The critical coupling of a well with an algebraic tail in four dimensions

(a) A particle in four dimensions has H = p² − λv, with ħ = 1, v = y²(2 − y) and y = 1/(1 + r²). Enclose the coupling λ₁ above which it has a negative level.
(b) Enclose the coupling λ₁ above which it has a negative level with angular momentum ℓ = 1. The rest is as in (a).

Bounds are rounded outwards (lower ones down, upper ones up). Gaps and percentages come from the rounded numbers as printed.

(a) The lowest state f is radial. Here ∇²f = f″ + 3f′/r, with weight r³. Below, f, g, h and both sides of the rule for −∇² carry an unwritten factor y, which gives the zero-energy decay. Let G invert f ↦ −∇²f; here −∇² takes yⁿ to (4n + 4)[(n + 2)yⁿ⁺² − nyⁿ⁺¹]. Then 1/λ₁ is the top eigenvalue of the positive Birman–Schwinger operator K = Gv. The trace of K is ∫rv dr/2 = 3/8, so λ₁ ≥ 8/3 > 2.6666.

For f > 0 and g = Kf, −∇²g = vf, so Barta's inequality and the Rayleigh quotient of g give inf f/g ≤ λ₁ ≤ ∫vfg/∫vg². Integrals use ∫yⁿ⁺¹/∫yⁿ = n/(n + 2) with that factor squared and the weight, in units of ∫y².

With f = 1, vf = 2y² − y³ and g = (1/24)h, where h = 5 − y.
  (5 − y)(f/g − 24/5) = 24y/5 ≥ 0
  ∫vfh = 10 − 7/2 + 3/10 = 34/5
  ∫vh² = 50 − 45/2 + 18/5 − 1/5 = 309/10
So λ₁ ≥ 24/5 = 4.8 and λ₁ ≤ 24·(34/5)/(309/10) = 544/103 < 5.2816.

With f = 5 − y, vf = 10y² − 7y³ + y⁴ and g = (1/48)h, where h = 47 − 13y + y².
  (47 − 13y + y²)(f/g − 240/47) = 864y/47 − 240y²/47 = y(864/47 − 240y/47) ≥ 0
  ∫vfh = 470 − 459/2 + 222/5 − 4 + 1/7 = 19673/70
  ∫vh² = 4418 − 4653/2 + 2622/5 − 63 + 4 − 3/28 = 357951/140
So λ₁ ≥ 240/47 > 5.1063 and λ₁ ≤ 48·(19673/70)/(357951/140) < 5.2762.

So 5.1063 ≤ λ₁ ≤ 5.2762, a gap of 3.2% of λ₁ itself. Numerically (uncertified) λ₁ ≈ 5.27552. On the same scale the lower bounds 2.6666, 4.8000 and 5.1063 miss it by 49%, 9.0% and 3.2%, and the upper bounds 5.2816 and 5.2762 by 0.12% and 0.013%.

(b) Writing ψ = rYf(r), with Y a spherical harmonic, makes f a radial function in 6 dimensions, with ∇²f = f″ + 5f′/r and weight r⁵. Below, f, g, h and both sides of the rule for −∇² carry an unwritten factor y², which gives the zero-energy decay. Let G invert f ↦ −∇²f; here −∇² takes yⁿ to (4n + 8)[(n + 3)yⁿ⁺² − nyⁿ⁺¹]. The trace of K is ∫rv dr/4 = 3/16, so λ₁ ≥ 16/3 > 5.333.

Integrals use ∫yⁿ⁺¹/∫yⁿ = (n + 1)/(n + 4) with that factor squared and the weight, in units of ∫y².

With f = 1, vf = 2y² − y³ and g = (1/96)h, where h = 7 − 2y.
  (7 − 2y)(f/g − 96/7) = 192y/7 ≥ 0
  ∫vfh = 14 − 11/2 + 4/7 = 127/14
  ∫vh² = 98 − 105/2 + 72/7 − 5/7 = 771/14
So λ₁ ≥ 96/7 > 13.714 and λ₁ ≤ 96·(127/14)/(771/14) = 4064/257 < 15.814.

With f = 7 − 2y, vf = 14y² − 11y³ + 2y⁴ and g = (1/480)h, where h = 229 − 102y + 12y².
  (229 − 102y + 12y²)(f/g − 44/3) = 4/3 + 536y − 176y² = y(536 − 176y) + 4/3 ≥ 0
  ∫vfh = 3206 − 3947/2 + 3496/7 − 60 + 20/7 = 23447/14
  ∫vh² = 104882 − 145873/2 + 157032/7 − 25995/7 + 2280/7 − 12 = 713703/14
So λ₁ ≥ 44/3 > 14.666 and λ₁ ≤ 480·(23447/14)/(713703/14) < 15.770.

So 14.666 ≤ λ₁ ≤ 15.770, a gap of 7.0% of λ₁ itself. Numerically (uncertified) λ₁ ≈ 15.7553. On the same scale the lower bounds 5.333, 13.714 and 14.666 miss it by 66%, 13% and 6.9%, and the upper bounds 15.814 and 15.770 by 0.37% and 0.093%.